The Hartree–Fock weight in trifluoroacetic acid, from energy moments

Trifluoroacetic acid, C₂HF₃O₂, has the SMILES OC(=O)C(F)(F)F, whose order numbers its heavy atoms. The conformer taken has these (x, y, z) in Å: O1 (−0.04, 0.96, −1.19), C2 (0.03, −0.24, −0.60), O3 (0.06, −1.31, −1.16), C4 (0.02, −0.09, 0.93), F5 (0.38, −1.24, 1.51), F6 (−1.23, 0.23, 1.34), F7 (0.85, 0.88, 1.33), H on O1 (−0.07, 0.81, −2.15). Ĥ is the Coulomb Hamiltonian of 42 electrons (14 more are frozen) in 22 orbitals: 8a² 9a² 10a² 11a² 12a² 13a² 14a² 15a² 16a² 17a² 18a² 19a² 20a² 21a² 22a² 23a² 24a² 25a² 26a² 27a² 28a² of Hartree–Fock (RHF) in cc-pVDZ, and the lowest of the 8 virtual combinations closest to the STO-3G space. Its rounded integrals define a finite-basis problem, not the continuum one. Energies are in mEh, with totals counted from E(RHF) = −524.404 Eh. The Fock levels are 8a −1753 (28% on F7), 9a −1661 (50% on F7), 10a −1656 (59% on F6), 11a −1510 (45% on O1), 12a −1410 (46% on O3), 13a −1048 (31% on C4), 14a −917, 15a −847, 16a −843 (34% on F6), 17a −814 (29% on O1), 18a −744 (45% on O3), 19a −728 (42% on F6), 20a −725 (40% on F7), 21a −688 (23% on O1), 22a −683 (34% on F6), 23a −679 (50% on F5), 24a −665 (36% on F6), 25a −656 (42% on O1), 26a −613 (30% on O1), 27a −520 (53% on O3), 28a −500 (72% on O3) and 29a 187 (54% on C2). Percentages are uncertified weights of orbitals on atoms and, below, of vectors in excitations i → a of the RHF determinant (only the largest are listed).

ψ is the lowest of 253 ¹A states (in C₁), with energy E₀. Bound w = |⟨Φ|ψ⟩|², for the RHF determinant Φ, from its Lanczos coefficients a_k (diagonal) and b_k, which encode its energy moments, and a sharp floor under the second level. Bounds are rounded outwards. Widths are taken from the printed bounds; other table entries, intermediate steps and diagnostics use unrounded values.

As exceptions, (V/D)², the share of the variance and the share of the slack come from the printed numbers.

The second ¹A level (89% 28a → 29a), rounded down, is β = 234. A verified Cholesky factorization of Ĥ − β plus a rank-one term proves that only ψ lies below it (this step needs the whole matrix, and is not timed below). So w is Φ's whole weight below 234. These are the heaviest excitations in ψ, each with the norm V and mean energy D of its part of ĤΦ, and the first-order weight (V/D)² (all uncertified):
excitation | coupling V | energy D | (V/D)² | weight in ψ
27a² → 29a² | 107 | 891 | 0.014 | 0.013
25a 27a → 29a² | 49 | 1144 | 0.0018 | 0.0039
25a² → 29a² | 59 | 1228 | 0.0023 | 0.0021
27a → 29a | 0 | – | 0 | 0.0012
22a 27a → 29a² | 22 | 1066 | 0.00043 | 0.00071

Their V² make up 67% of the variance, b₁² = 162.88². With a₁ = 0, Cantelli's inequality gives w ≥ 234²/(234² + 162.88²) ≈ 0.673. Next, a₂ = 1311.26, so the Ritz values are 655.63 ∓ √(655.63² + 162.88²) = −19.93 and 1331.19. As E₀ is below the first, averaging (Ĥ − 1331.19)² in Φ gives w ≤ (162.88² + 1331.19²)/1351.12² ≈ 0.986 (Gauss). For the other side, the pivots of the Lanczos matrix minus β start from d₁ = −234, with d₂ = 1311.26 − 234 + 162.88²/234 = 1190.6. Closing the chain with a* = β + b₂²/d₂ = 234 + 643.05²/1190.6 = 581.3 makes β an eigenvalue, with the levels −38.8, 234 and 1697.4 (Gauss–Radau) and the lowest eigenvector (1, −0.2384, 0.2472). No spectrum with these moments has less weight below β (Chebyshev–Markov–Stieltjes), so w ≥ 1/(1 + 0.2384² + 0.2472²) ≈ 0.894.

Repeating this for 9 steps (0.6 ms to find a_k and b_k), the lowest levels also enclose E₀ (Lehmann, Ritz). The last column uses the uncertified w = 0.97480:
k | a_k | b_k | d_k | a* | E₀ ≥ | E₀ ≤ | w ≥ | w ≤ | width/(1 − w)
1 | 0 | 163 | −234 | 121 | −113.4 | 0 | 0.673 | 1 | 13
2 | 1311 | 643 | 1191 | 581 | −38.9 | −19.9 | 0.894 | 0.986 | 3.7
3 | 2217 | 822 | 1635 | 648 | −26.5 | −23.0 | 0.957 | 0.979 | 0.87
4 | 2349 | 1326 | 1701 | 1267 | −24.8 | −23.6 | 0.9689 | 0.9770 | 0.32
5 | 2517 | 963 | 1250 | 976 | −24.25 | −23.89 | 0.9725 | 0.9757 | 0.13
6 | 2126 | 845 | 1151 | 855 | −24.10 | −23.99 | 0.9739 | 0.9751 | 0.048
7 | 2448 | 635 | 1593 | 487 | −24.028 | −24.013 | 0.97467 | 0.97485 | 0.0071
8 | 1766 | 952 | 1279 | 942 | −24.0205 | −24.0165 | 0.974762 | 0.974816 | 0.0021
9 | 2672 | 1319 | 1730 | 1240 | −24.0187 | −24.0173 | 0.974787 | 0.974808 | 0.00083

At k = 3, 81% of the slack is in the lower bound, whose spectrum puts 0.026 at 234. The true second level has 5.2×10⁻⁸, and the heaviest excited levels have 0.0038 at 532 (75% 25a → 29a), 0.0049 at 995 (43% 25a 27a → 29a²) and 0.0042 at 1011 (43% 22a 27a → 29a²), uncertified. Lowering β to 105 or 28 would leave w ≥ 0.912 or 0.696. Knowing E₀ = −24.02 would give Eckart's w ≥ 234/258.02 ≈ 0.906, and Gordon's w ≤ 1/(1 + (24.02/162.88)²) ≈ 0.979, and then [0.963, 0.977] at k = 2, [0.9726, 0.9753] at k = 3 and [0.97394, 0.97492] at k = 4.

Varying O1–C2 (moving its two sides rigidly), with new orbitals each time:
O1–C2 | b₁ | a₂ | b₂ | β | w ≥ (Cantelli) | w at k = 2 | w later | heaviest excitation
1.20 Å | 158 | 1428 | 662 | 265 | 0.738 | [0.922, 0.989] | [0.9784, 0.9808] at k = 5 | 1.3% 27a² → 29a²
1.34 Å | 163 | 1311 | 643 | 234 | 0.673 | [0.894, 0.986] | [0.9725, 0.9757] at k = 5 | 1.3% 27a² → 29a²
1.60 Å | 169 | 1205 | 620 | 206 | 0.596 | [0.857, 0.982] | [0.9658, 0.9696] at k = 5 | 1.3% 26a² → 29a²
1.80 Å | 172 | 1178 | 611 | 198 | 0.569 | [0.845, 0.980] | [0.9638, 0.9676] at k = 5 | 2.2% 26a² → 29a²
2.10 Å | 207 | 947 | 648 | 60 | 0.077 | [0.357, 0.959] | [0.9046, 0.9071] at k = 8 | 6.8% 28a² → 29a²

So w falls at each step up to 1.60 Å.